Two-mode Dicke model of 5 qubits with a diamagnetic term

N = 5 qubits with Pauli matrices X, Y, Z couple to two untruncated modes through q = a + a†, q′ = b + b† and y = ΣXᵢ/√N. In units of a's quantum,
H = a†a + 2.25b†b + 0.75ΣZᵢ + 0.25q² + 0.25qy + 0.6q′y.
Enclose the ground energy E over all spin sectors, and ⟨q²⟩.

Bounds and percentage ranges are rounded outwards (lower ends down, upper ends up), and product states' energies are rounded up. Gaps and percentage errors come from the printed numbers.

With |A|² = A†A, a†a = |a − a†|²/4 + q²/4 − 1/2, so the commuting coordinates x = (q, q′, y) have the potential xᵀKx/4, with K = [2, 0, 0.5; 0, 2.25, 1.2; 0.5, 1.2, 0]. The qubits' splitting is Δ = 1.5. If their total spin were an oscillator (Holstein–Primakoff), the squared frequencies would be the eigenvalues of diag(1, 2.25, 1.5)(K + diag(0, 0, 1.5)), so z³ − 9.3125z² + 20.780625z − 11.1628125 = 0 and z ≈ 0.798, 2.22, 6.29. The unrounded roots estimate E as (Σ√z − 4.75)/2 − 3.75 ≈ −3.6787. A product state with ⟨X⟩ = 0, and each mode in its best Gaussian state, gives E ≤ −3.5428. Ritz's method on 19926 permutation-symmetric states about it gives E ≤ −3.6719, a gain of C ≈ 0.129.

From below, subtract |A|²/4 for one operator A on each mode and each qubit, as if the ground state were a Gaussian in x.
For a: A = (a − a†) + 1.39q − 0.03q′ + 0.19y. Its commutator leaves (1.39 − 1)/2 = 0.195.
For b: A = 1.5(b − b†) − 0.04q + 1.44q′ + 0.51y. Its commutator leaves (2.16 − 2.25)/2 = −0.045.
For a qubit: A = −icY + 1.27(X − y/√5) + (0.22q + 0.41q′ + 1.14y)/√5. Its own X has the weight 1.27 + (1.14 − 1.27)/5 = 1.244, so c = 1.5/1.244 ≈ 1.2058 makes the commutator supply 0.75Z. In the sum over the group, Σ(X − y/√N)² = N − y² and its cross terms cancel, so the group costs 5(c² + 1.27²)/4 ≤ 3.8336.
Let W's rows be the linear forms in x that end each A. What is left of K is
K + diag(0, 0, 1.27²) − WᵀW = [0.0179, 0.0091, 0.0055; 0.0091, 0.0074, 0.0039; 0.0055, 0.0039, 0.0171].
That is positive semidefinite, with the nonzero pivots 0.018, 0.0028, 0.015, so E ≥ 0.195 − 0.045 − 3.8336 = −3.6836.

With more digits, and with parts of W left out:
restriction | lower bound | gap/C | time
no x in the modes' A (adiabatic) | −5.376 | 13 | 20 ms
W diagonal | −4.543 | 6.8 | 20 ms
no q or q′ in the qubits' A | −3.758 | 0.67 | 20 ms
no y in the modes' A | −3.843 | 1.3 | 20 ms
no restriction | −3.6735 | 0.012 | 20 ms
The oscillator estimate is too low by 4.0% to 5.3% of C.

Re-optimized squares give H + 0.05q² ≥ −3.6374 and H − 0.05q² ≥ −3.7117. Subtracting E ≤ −3.6719 and dividing shows 0.69 ≤ ⟨q²⟩ ≤ 0.796 in the ground state, where a's vacuum has 1.

With one thing changed, and C taken afresh in each row:
change | product state's ⟨X⟩ | its energy | oscillator estimate | E | gap/C
mode–qubit couplings × 0.25 | 0 | −3.5428932 | −3.5499107 | [−3.5499010, −3.5498984] | 3.7e-4
× 0.5 | 0 | −3.542893 | −3.571860 | [−3.571682, −3.571636] | 0.0016
× 0.75 | 0 | −3.54289 | −3.61200 | [−3.61087, −3.61056] | 0.0046
× 1.5 | 0.49 | −3.578 | unstable | [−3.952, −3.921] | 0.090
× 2 | 0.872 | −4.537 | unstable | [−4.870, −4.683] | 1.3
each N × 4 | 0 | −14.79289 | −14.92869 | [−14.92727, −14.92677] | 0.0037
each N × 20 | 0 | −74.79289 | −74.92869 | [−74.92841, −74.92829] | 8.9e-4